Certified bond orders and spin densities of a seven-site cluster with 12 bonds in the attractive Hubbard model

The seven sites have one orbital each, and the 12 bonds are 1–2–3–4, 1–4, 1–5, 1–7, 2–4, 2–5, 2–6, 2–7, 3–5 and 3–6. The Hamiltonian is H = −t Σ hᵢⱼ + U Σ nᵢ↑nᵢ↓, where hᵢⱼ = Σσ (c†ᵢσ cⱼσ + h.c.) hops along a bond. Here t = −1 and U = −2, so energies are in units of |t|.

Consider the lowest state of this finite lattice model with five electrons and total spin S = Sᶻ = 1/2, or the equal mixture if there are several. We bound its expectation values of 12 local operators X, such as h₂₄, Sᶻ₁, n₆↑n₆↓ and S₂·S₆. A bond's order is ⟨hᵢⱼ⟩/2.

Bounds are rounded outwards (lower ones down, upper ones up). Ratios and percentages come from the printed numbers.

The one-electron levels are −2.354, −1.542, −1, 0, 0.147, 1 and 3.749, so five free electrons leave an open shell, with one in the orbital at −1. Site by site, the frontier orbital is (0.50, 0, −0.50, 0, 0, 0.50, −0.50) at −1. A Lanczos vector of spin 1/2 over 735 determinants shows that the lowest doublet has ⟨H⟩ ≤ −11.0916, against −10.9051 for the best determinant found, a correlation energy of 0.1865. So that doublet's ⟨X⟩ lies between the least and greatest values over all moments that obey its ceiling on ⟨H⟩, make ⟨A†B⟩ a positive semidefinite matrix, and have ⟨A†Z⟩ = 0 for Z = Σnᵢ − 5 and the total Sᶻ − 1/2 and S⁺. They are also invariant under the four permutations of the sites that preserve H. A and B run over 1, cᵢσ, nᵢ, nᵢ↑nᵢ↓, cᵢ↑cᵢ↓ and the spins Sᵢ and the families below, together with adjoints, spin-rotated images and i ↔ j.

level | added | moments | ⟨H⟩ ≥ | room under the ceiling | room/correlation energy | seconds for all X
1 | nᵢ↓cᵢ↑ on the 7 sites | 187 | −11.3463 | 0.2547 | 137% | 1.8
2 | c†ⱼ↓cᵢ↑cᵢ↓ on the 12 bonds; nᵢcⱼ↑ on the 12 bonds | 875 | −11.1513 | 0.0597 | 32% | 21
3 | c†ᵢσ cⱼσ′ and cᵢσ cⱼσ′ on the 12 bonds; c†ₖ↓cᵢ↑cᵢ↓ on the 9 pairs i, k two bonds apart; nᵢcₖ↑ on the 9 pairs i, k two bonds apart | 1674 | −11.1070 | 0.0154 | 8.3% | 140
4 | stationarity conditions, ⟨[H, A†B]⟩ = 0, true of any eigenstate, for A and B of the form cᵢ↑ or nᵢ↓cᵢ↑ | 1698 | −11.1068 | 0.0152 | 8.2% | 160

Each end of each interval on ⟨X⟩ has its own verified certificate.

X | free electrons | level 1 | level 2 | level 3 | level 4 | symmetry-averaged trial state
h₁₂ | −0.748 | [−0.99, −0.21] | [−0.84, −0.54] | [−0.777, −0.641] | [−0.728, −0.682] | −0.714
h₁₄ | −0.796 | [−0.93, −0.46] | [−0.85, −0.63] | [−0.799, −0.693] | [−0.763, −0.730] | −0.750
h₁₇ | −0.601 | [−1.08, −0.28] | [−0.84, −0.48] | [−0.754, −0.582] | [−0.695, −0.643] | −0.670
h₂₄ | −0.430 | [−0.85, −0.02] | [−0.68, −0.27] | [−0.582, −0.381] | [−0.507, −0.462] | −0.488
h₂₆ | −1.025 | [−1.25, −0.37] | [−1.09, −0.66] | [−0.987, −0.771] | [−0.907, −0.854] | −0.882
h₂₄ − h₂₆ | 0.595 | [−0.37, 1.11] | [0.02, 0.77] | [0.207, 0.588] | [0.353, 0.437] | 0.394
Sᶻ₁ | 0.125 | [0.00, 0.22] | [0.074, 0.177] | [0.1039, 0.1549] | [0.1225, 0.1363] | 0.1317
Sᶻ₄ | 0.000 | [−0.052, 0.134] | [−0.020, 0.066] | [0.0003, 0.0387] | [0.0132, 0.0249] | 0.0173
n₂↑n₂↓ | 0.436 | [0.21, 0.74] | [0.40, 0.64] | [0.481, 0.596] | [0.519, 0.553] | 0.544
n₆↑n₆↓ | 0.052 | [0.00, 0.32] | [0.031, 0.153] | [0.0454, 0.1010] | [0.0563, 0.0851] | 0.0645
S₁·S₇ | −0.010 | [−0.20, 0.22] | [−0.18, 0.19] | [−0.0456, −0.0028] | [−0.0361, −0.0099] | −0.0224
S₂·S₆ | −0.098 | [−0.25, 0.25] | [−0.22, 0.22] | [−0.0810, −0.0354] | [−0.0698, −0.0466] | −0.0583

Level 2 proves that ⟨h₂₄⟩ > ⟨h₂₆⟩. Level 3 proves that the interaction raises ⟨S₂·S₆⟩. Level 4 proves that the interaction raises ⟨n₆↑n₆↓⟩. Subtracting level 4's intervals of h₂₄ and h₂₆ would give [0.347, 0.445], 1.17 times as wide as bounding the difference itself. Stationarity narrows the intervals by 39% for S₁·S₇ up to 78% for h₂₄ − h₂₆.

A worse trial state raises the ceiling. At level 3 the interval for h₂₆ then grows like this:

ceiling raised by | room | interval | width/√room
0 | 0.0154 | [−0.987, −0.771] | 1.7
0.02 | 0.0354 | [−1.037, −0.711] | 1.7
0.05 | 0.0654 | [−1.087, −0.646] | 1.7
0.2 | 0.2154 | [−1.221, −0.433] | 1.7

From the first row to the third, the width goes as the room to the power 0.49, near the ½ expected if the least energy at fixed ⟨X⟩ is quadratic in ⟨X⟩.